Three-index conditions on a few orbitals: H₃GeAsH₂, (6e, 6o)

The model geometry is Cs, with these bond lengths in Å: Ge–As 2.43; Ge–H1 1.54; Ge–H2, Ge–H3 1.54; As–H4, As–H5 1.52. Angles: H1–Ge–As 113°, H2–Ge–As 108°, H4–As–Ge 92°. Dihedrals: H1–Ge–As–H4 46°, H2–Ge–As–H4 167°, H3–Ge–As–H4 −75°. H is the Coulomb Hamiltonian of 6 electrons in the 6 natural orbitals of a ¹A′ CASSCF/cc-pVDZ solution, with 32 inner orbitals (23 a′, 9 a″) kept full. This finite model is defined by its integrals in double precision, and its lower bounds say nothing about the continuum.

Orbitals (Cs labels; main atomic weights):
1 (a′): σ(Ge–H1); H1 1s 42%, Ge 4p 32%
2 (a′): σ(Ge–H, As–H); As 4p 43%, H4/H5 1s 36%
3 (a″): σ(As–H); H4/H5 1s 53%, As 4p 45%
4 (a″): σ*(As–H); As 4p 52%, H4/H5 1s 45%
5 (a′): σ*(As–H); H4/H5 1s 41%, As 4p 29%
6 (a′): σ*(Ge–H1); H1 1s 35%, Ge 4p 26%, Ge 4s 16%

The determinant Φ with occupations |222000⟩ lies at −4312.4079 hartree. E is H's lowest singlet eigenvalue, in millihartree (mEh) from there, and −E will be called the correlation energy. On which orbitals must T1 and T2′ be imposed to mend the DQG lower bound?

Energy bounds are rounded outwards (lower ones down, upper ones up). The gaps and percentages that follow come from the printed numbers.

⟨H⟩ is linear in the one- and two-electron density matrices (the moments), so its minimum under conditions that every state obeys is a lower bound, here certified in interval arithmetic. The minimizing moments are called the optimum. With annihilators a, occupations n = a†a and their total N, ⟨B†B⟩ ≥ 0 for any linear combination B of monomials aa (D), a†a† (Q) or a†a (G). For aaa (T1) or a†aa (T2), the three-electron terms cancel in ⟨B†B + BB†⟩ ≥ 0. T2′ is ⟨B†B + CC†⟩ ≥ 0, where C is of type a†aa and B adds single annihilators to it. The moments are spin-invariant, and obey the sum rules ⟨X(N − 6)⟩ = ⟨XS_z⟩ = 0 for X = 1 or a†a.

Full CI (95 ¹A′ functions) gives a state Ψ with the leading weights |222000⟩ 0.963, |211110⟩ 0.0084, |220200⟩ 0.0057, |022002⟩ 0.0046, |220020⟩ 0.0024, |112011⟩ 0.0022 and occupations 1.979, 1.976, 1.970, 0.028, 0.026, 0.021. Ψ proves E ≤ −46.3276 and is numerically exact, so a lower bound's gap to that is its own slack. DQG gives E ≥ −47.067 in 0.05 s, a gap of 0.7394 mEh, or 1.6% of the correlation energy.

Restricted to k orbitals, T1 and T2′ are matrices with one row for each operator, or k(2k² − k + 1) spin-adapted rows. The DQG optimum, with (uncertified) occupations 1.978, 1.975, 1.970, 0.029, 0.026, 0.021, violates them by over 10⁻⁵ on 2 of the 15 pairs, 9 of the 20 triples and 14 of the 15 quadruples of orbitals. An eigenvalue is the least value of a condition's mean square over B with coefficients of norm 1. Each line below adds the conditions on one of the most violated sets to DQG, or on all sets of a size at once, as separate matrices.
orbitals | rows | lowest eigenvalue | E ≥ | DQG gap closed
{1,2} | 14 | −0.00015 | −47.067 | 0%
{5,6} | 14 | −0.00007 | −47.067 | 0%
{1,2,3} | 48 | −0.00052 | −47.054 | 1.8%
{3,4,5} | 48 | −0.00048 | −47.061 | 0.8%
{1,2,5} | 48 | −0.00045 | −47.064 | 0.4%
{1,2,3,4} | 116 | −0.0016 | −46.648 | 57%
{3,4,5,6} | 116 | −0.0013 | −46.656 | 56%
{2,3,4,5} | 116 | −0.00082 | −47.053 | 1.9%
{1,2,5,6} | 116 | −0.00079 | −47.010 | 7.7%
all pairs | 210 | – | −47.067 | 0%
all triples | 960 | – | −47.029 | 5.1%
all quadruples | 1740 | – | −46.4991 | 77%

Now grow the best of those quadruples, 1 [σ(Ge–H1)], 2 [σ(Ge–H, As–H)], 3 [σ(As–H)] and 4 [σ*(As–H)], by adding each time the orbital that exposes the lowest eigenvalue. The DQG optimum violates T1 on the set. Take B₁ = a₄↑a₂↓a₁↑, B₂ = a₄↑a₂↓a₂↑, B₃ = a₄↑a₂↑a₁↓ and B₄ = a₄↑a₃↓a₃↑ (braces are anticommutators).
rounded mean of | Ψ | DQG
{B₁†, B₁} = n₁↑n₂↓n₄↑ + (1−n₁↑)(1−n₂↓)(1−n₄↑) = 1 − n₁↑ − n₂↓ − n₄↑ + n₁↑n₂↓ + n₁↑n₄↑ + n₂↓n₄↑ | 0.01145 | 0.01243
{B₂†, B₂} = n₂↑n₂↓n₄↑ + (1−n₂↑)(1−n₂↓)(1−n₄↑) | 0.00972 | 0.01211
{B₃†, B₃} = n₁↓n₂↑n₄↑ + (1−n₁↓)(1−n₂↑)(1−n₄↑) | 0.01119 | 0.01202
{B₄†, B₄} = n₃↑n₃↓n₄↑ + (1−n₃↑)(1−n₃↓)(1−n₄↑) | 0.00531 | 0.00461
{B₁†, B₂} = [n₂↓n₄↑ − (1−n₂↓)(1−n₄↑)]a†₁↑a₂↑ = −(1 − n₂↓ − n₄↑)a†₁↑a₂↑ | 0.00119 | 0.00036
{B₁†, B₃} = [n₄↑ + (1−n₄↑)]a†₁↑a†₂↓a₂↑a₁↓ = a†₁↑a†₂↓a₂↑a₁↓ | −0.00264 | −0.00299
{B₁†, B₄} = [n₄↑ + (1−n₄↑)]a†₁↑a†₂↓a₃↓a₃↑ = a†₁↑a†₂↓a₃↓a₃↑ | −0.00258 | −0.00297
{B₂†, B₃} = −[n₂↑n₄↑ − (1−n₂↑)(1−n₄↑)]a†₂↓a₁↓ = (1 − n₂↑ − n₄↑)a†₂↓a₁↓ | −0.00108 | −0.00053
{B₂†, B₄} = [n₄↑ + (1−n₄↑)]a†₂↑a†₂↓a₃↓a₃↑ = a†₂↑a†₂↓a₃↓a₃↑ | 0.00565 | 0.00664
{B₃†, B₄} = [n₄↑ + (1−n₄↑)]a†₁↓a†₂↑a₃↓a₃↑ = a†₁↓a†₂↑a₃↓a₃↑ | 0.00258 | 0.00297
For B = B₁ − 2B₂ − B₃ + 4B₄, the last column gives ⟨B†B + BB†⟩ = 0.01243 + 4×0.01211 + 0.01202 + 16×0.00461 − 4×0.00036 + 2×0.00299 − 8×0.00297 − 4×0.00053 − 16×0.00664 − 8×0.00297 = −0.00469, against 0.01100 in Ψ.
The DQG optimum violates T2′ on the set. Take B₁ = a†₃↓a₃↑a₁↑ and B₂ = a†₃↓a₃↑a₂↑.
rounded mean of | Ψ | DQG
{B₁†, B₁} = n₁↑n₃↑(1−n₃↓) + (1−n₁↑)(1−n₃↑)n₃↓ = n₃↓ + n₁↑n₃↑ − n₁↑n₃↓ − n₃↑n₃↓ | 0.00490 | 0.00316
{B₂†, B₂} = n₂↑n₃↑(1−n₃↓) + (1−n₂↑)(1−n₃↑)n₃↓ | 0.00107 | 0.00045
{B₁†, B₂} = [n₃↑(1−n₃↓) − (1−n₃↑)n₃↓]a†₁↑a₂↑ = (n₃↑ − n₃↓)a†₁↑a₂↑ | 0.00225 | 0.00160
In the last column the cross term's size exceeds the Cauchy–Schwarz limit √(0.00316×0.00045) = 0.00119. For B = B₁ − 2B₂, ⟨B†B + BB†⟩ = 0.00316 + 4×0.00045 − 4×0.00160 = −0.00144, against 0.00018 in Ψ. With 116 rows on {1,2,3,4} (0.08 s), E ≥ −46.648: 57% of the DQG gap is closed.

Adding orbital 5 or 6 would expose an eigenvalue of −0.00090 or −0.0011, so 6 [σ*(Ge–H1)] is next. The previous optimum violates T1 on the enlarged set. For B = a₆↓a₂↑a₁↑, {B†, B} = n₁↑n₂↑n₆↓ + (1−n₁↑)(1−n₂↑)(1−n₆↓) = 1 − n₁↑ − n₂↑ − n₆↓ + n₁↑n₂↑ + n₁↑n₆↓ + n₂↑n₆↓ has the mean 0.0007 in Ψ, but −0.0002 in that optimum.
The previous optimum violates T2′ on the enlarged set. Take B₁ = a†₃↓a₆↑a₃↑, B₂ = a†₃↓a₃↑a₁↑ and B₃ = a†₃↓a₃↑a₂↑.
rounded mean of | Ψ | optimum
{B₁†, B₁} = n₃↑(1−n₃↓)n₆↑ + (1−n₃↑)n₃↓(1−n₆↑) = n₃↓ − n₃↑n₃↓ + n₃↑n₆↑ − n₃↓n₆↑ | 0.00591 | 0.00457
{B₂†, B₂} = n₁↑n₃↑(1−n₃↓) + (1−n₁↑)(1−n₃↑)n₃↓ | 0.00490 | 0.00374
{B₃†, B₃} = n₂↑n₃↑(1−n₃↓) + (1−n₂↑)(1−n₃↑)n₃↓ | 0.00107 | 0.00083
{B₁†, B₂} = −[n₃↑(1−n₃↓) − (1−n₃↑)n₃↓]a†₆↑a₁↑ = −(n₃↑ − n₃↓)a†₆↑a₁↑ | 0.00002 | 0.00047
{B₁†, B₃} = −[n₃↑(1−n₃↓) − (1−n₃↑)n₃↓]a†₆↑a₂↑ = −(n₃↑ − n₃↓)a†₆↑a₂↑ | −0.00003 | −0.00094
{B₂†, B₃} = [n₃↑(1−n₃↓) − (1−n₃↑)n₃↓]a†₁↑a₂↑ = (n₃↑ − n₃↓)a†₁↑a₂↑ | 0.00225 | 0.00175
For B = B₁ − 2B₂ + 4B₃, the last column gives ⟨B†B + BB†⟩ = 0.00457 + 4×0.00374 + 16×0.00083 − 4×0.00047 − 8×0.00094 − 16×0.00175 = −0.00459, against 0.00631 in Ψ. With 230 rows on {1,2,3,4,6} (0.2 s), E ≥ −46.541: 71% of the DQG gap is closed.

Orbital 5 [σ*(As–H)] comes last. The previous optimum violates T1 on the enlarged set. Take B₁ = a₆↑a₃↑a₂↑, B₂ = a₅↑a₃↑a₁↑ and B₃ = a₅↑a₃↑a₂↑.
rounded mean of | Ψ | optimum
{B₁†, B₁} = n₂↑n₃↑n₆↑ + (1−n₂↑)(1−n₃↑)(1−n₆↑) = 1 − n₂↑ − n₃↑ − n₆↑ + n₂↑n₃↑ + n₂↑n₆↑ + n₃↑n₆↑ | 0.00702 | 0.00685
{B₂†, B₂} = n₁↑n₃↑n₅↑ + (1−n₁↑)(1−n₃↑)(1−n₅↑) | 0.00481 | 0.00390
{B₃†, B₃} = n₂↑n₃↑n₅↑ + (1−n₂↑)(1−n₃↑)(1−n₅↑) | 0.00263 | 0.00243
{B₁†, B₂} = [n₃↑ + (1−n₃↑)]a†₂↑a†₆↑a₅↑a₁↑ = a†₂↑a†₆↑a₅↑a₁↑ | 0.00218 | 0.00209
{B₁†, B₃} = [n₂↑n₃↑ − (1−n₂↑)(1−n₃↑)]a†₆↑a₅↑ = −(1 − n₂↑ − n₃↑)a†₆↑a₅↑ | −0.00299 | −0.00353
{B₂†, B₃} = [n₃↑n₅↑ − (1−n₃↑)(1−n₅↑)]a†₁↑a₂↑ = −(1 − n₃↑ − n₅↑)a†₁↑a₂↑ | 0.00144 | 0.00119
For B = B₁ − B₂ + 2B₃, the last column gives ⟨B†B + BB†⟩ = 0.00685 + 0.00390 + 4×0.00243 − 2×0.00209 − 4×0.00353 − 4×0.00119 = −0.00259, against 0.00027 in Ψ.
The previous optimum violates T2′ on the enlarged set. Take B₁ = a†₆↓a₅↑a₄↑, B₂ = a†₅↓a₆↑a₄↑ and B₃ = a†₅↓a₅↑a₄↑.
rounded mean of | Ψ | optimum
{B₁†, B₁} = n₄↑n₅↑(1−n₆↓) + (1−n₄↑)(1−n₅↑)n₆↓ = n₆↓ + n₄↑n₅↑ − n₄↑n₆↓ − n₅↑n₆↓ | 0.0075 | 0.0070
{B₂†, B₂} = n₄↑(1−n₅↓)n₆↑ + (1−n₄↑)n₅↓(1−n₆↑) | 0.0054 | 0.0051
{B₃†, B₃} = n₄↑n₅↑(1−n₅↓) + (1−n₄↑)(1−n₅↑)n₅↓ | 0.0023 | 0.0019
{B₁†, B₂} = −[n₄↑ + (1−n₄↑)]a†₅↑a†₅↓a₆↓a₆↑ = −a†₅↑a†₅↓a₆↓a₆↑ | −0.0024 | −0.0026
{B₁†, B₃} = −[n₄↑n₅↑ − (1−n₄↑)(1−n₅↑)]a†₅↓a₆↓ = (1 − n₄↑ − n₅↑)a†₅↓a₆↓ | −0.0031 | −0.0037
{B₂†, B₃} = [n₄↑(1−n₅↓) − (1−n₄↑)n₅↓]a†₆↑a₅↑ = (n₄↑ − n₅↓)a†₆↑a₅↑ | −0.0012 | −0.0009
For B = B₁ + B₂ + 2B₃, the last column gives ⟨B†B + BB†⟩ = 0.0070 + 0.0051 + 4×0.0019 − 2×0.0026 − 4×0.0037 − 4×0.0009 = −0.0039, against 0.0001 in Ψ. With 402 rows on {1,2,3,4,5,6} (0.4 s), E ≥ −46.3285: 99.9% of the DQG gap is closed, and 0.0009 mEh (0.0019% of the correlation energy) is left.

Leaving one orbital out loses part of the full gain, from DQG to T1 and T2′ on all orbitals:
orbital | occupation in Ψ | E ≥ | share of the full gain lost
1 [σ(Ge–H1)] | 1.979 | −46.548 | 30%
2 [σ(Ge–H, As–H)] | 1.976 | −46.573 | 33%
3 [σ(As–H)] | 1.970 | −46.5173 | 26%
4 [σ*(As–H)] | 0.028 | −46.568 | 32%
5 [σ*(As–H)] | 0.026 | −46.541 | 29%
6 [σ*(Ge–H1)] | 0.021 | −46.572 | 33%

So 4 of the 6 orbitals, with 29% of the rows, bring 57% of what all 6 gain.